How a potential on C3 polarizes the rest of 2-pyrone

2-Pyrone, C₅H₄O₂, is the planar ring O–C(O)–CH–CH–CH–CH, numbered 1 to 6 in that order, with O7 on C2. The ring atoms lie on a circle in the yz plane, with z pointing from its centre to O1 and numbers increasing from +z towards +y, and outside bonds are radial. It has O1–C2 = 1.39, C2–C3 = 1.47, C3–C4 = 1.36, C4–C5 = 1.44, C5–C6 = 1.36, C6–O1 = 1.33, C2–O7 = 1.20 and C–H = 1.09 Å. Ĥ is the Coulomb Hamiltonian of 8 π electrons (42 more are frozen) in 7 orbitals: π₁² π₂² π₃² π₄² of Hartree–Fock (RHF) in cc-pVDZ, and the 3 virtual π combinations closest to the STO-3G space. Its rounded integrals define a finite-basis problem, not the continuum one. Energies are in Eh, with totals counted from E(RHF) = −341.398 Eh. The Fock levels are π₁ −0.665 (57% on O1), π₂ −0.517 (50% on O7), π₃ −0.456 (35% on C4), π₄ −0.330 (28% on C3), π₅ 0.162 (30% on C4), π₆ 0.251 (32% on C2) and π₇ 0.402. Percentages are uncertified weights of orbitals on atoms and, below, of vectors in excitations i → a of the RHF determinant (only the largest are listed).

ψ is the lowest of 490 ¹A′ states (in Cs), with energy E₀. Let O_b be the number of π electrons on atom b, in Löwdin-orthogonalized projections of the valence STO-3G functions. Adding −εO_a to Ĥ, where a is C3, changes ⟨O_b⟩ by εR_b to first order. Bound R_b, first when b is C6. Bounds are rounded outwards. Widths are taken from the printed bounds; other table entries, intermediate steps and diagnostics use unrounded values.

As an exception, the self-response's ratio to the uncoupled one comes from the printed numbers. Its range is rounded outwards.

R_b = 2⟨f|K⁻¹|g⟩, where K = Ĥ − E₀, and f and g are the parts of O_aψ and O_bψ orthogonal to ψ. An untimed diagonalization, then verified, supplies ψ and the gap in K ⪰ Δ for each symmetry in which f has a part:
symmetry | states | lowest state | Δ | f consists of | ‖f‖ | ‖g‖ | ⟨f, g⟩
¹A′ | 489 | 75% π₄ → π₅ | 0.287 | 24% π₄ → π₇ and 19% π₄ → π₅ | 0.5891 | 0.5939 | −0.0283

For any x and y, with residuals r = f − Kx and s = g − Ky, J = ⟨f, y⟩ + ⟨x, s⟩ is off by ⟨r|K⁻¹|s⟩. As ‖2K⁻¹ − 1/Δ‖ ≤ 1/Δ, R_b lies in 2J + (⟨r, s⟩ ± ‖r‖‖s‖)/Δ (Barnsley–Robinson). With x = y = 0 this is (−0.02829 ± 0.5891×0.5939)/0.287 ≈ [−1.32, 1.13]. Taking x = f/ω, with f's mean excitation energy ω = 0.509, and y likewise, gives −0.2208 + (−0.01048 ± 0.1495×0.1541)/0.287 ≈ [−0.34, −0.17]. Later rows make J stationary in larger spaces: the span of O_cψ over all atoms c, or excitations of the determinant. Widths are relative to the uncertified R_b = −0.282.
x and y | dimension | ms | 2J | centre shift | ± | R_b | relative width | R_a
x = y = 0 | 0 | 2 | 0 | −0.099 | 1.219 | [−1.32, 1.13] | 869% | [0.00, 2.42]
x ∝ f, y ∝ g | 1 | 2 | −0.221 | −0.037 | 0.08 | [−0.34, −0.17] | 60% | [1.36, 1.52]
span of all O_cψ | 6 | 2 | −0.226 | −0.045 | 0.066 | [−0.34, −0.20] | 50% | [1.38, 1.52]
singles | 12 | 3 | −0.244 | −0.055 | 0.491 | [−0.79, 0.20] | 351% | [1.21, 2.20]
up to doubles | 90 | 4 | −0.261 | −0.043 | 0.404 | [−0.71, 0.10] | 287% | [1.28, 2.10]
up to triples | 254 | 5 | −0.2806 | −0.0041 | 0.0285 | [−0.314, −0.256] | 21% | [1.450, 1.503]
up to quadruples | 419 | 8 | −0.2827 | 0.0015 | 0.0117 | [−0.293, −0.269] | 8.5% | [1.455, 1.479]
up to quintuples | 479 | 10 | −0.282367 | −0.000133 | 0.000177 | [−0.28268, −0.28232] | 0.13% | [1.45818, 1.45837]

The 6 vectors made from the correlated ψ give an interval 5.8 times narrower than the 90 excitations of the determinant.

For all atoms, beside the uncertified sum over uncoupled RHF orbitals:
b | bonds from C3 | ⟨f, g⟩ | uncoupled | x ∝ f, y ∝ g | span of all O_cψ | up to quintuples | first of all the trial spaces to fix the sign
C3 | 0 | 0.3471 | 1.501 | [1.36, 1.52] | [1.38, 1.52] | [1.45818, 1.45837] | x ∝ f, y ∝ g
C2 | 1 | −0.0606 | −0.116 | [−0.27, −0.12] | [−0.26, −0.12] | [−0.18856, −0.18802] | x ∝ f, y ∝ g
C4 | 1 | −0.2591 | −1.114 | [−1.13, −0.98] | [−1.13, −1.00] | [−1.07206, −1.07185] | x ∝ f, y ∝ g
O1 | 2 | 0.0007 | −0.015 | [−0.07, 0.07] | [−0.07, 0.06] | [−0.01532, −0.01483] | up to quadruples
C5 | 2 | 0.0069 | 0.024 | [0.02, 0.16] | [0.03, 0.16] | [0.10523, 0.10550] | x ∝ f, y ∝ g
O7 | 2 | −0.0068 | −0.013 | [−0.10, 0.07] | [−0.08, 0.05] | [−0.00620, −0.00544] | up to quintuples
C6 | 3 | −0.0283 | −0.266 | [−0.34, −0.17] | [−0.34, −0.20] | [−0.28268, −0.28232] | x ∝ f, y ∝ g

Alternation of the sign with the number of bonds provably fails at O1 and O7. By the best bounds on R_a, the self-response is 0.97 to 0.98 times the uncoupled one.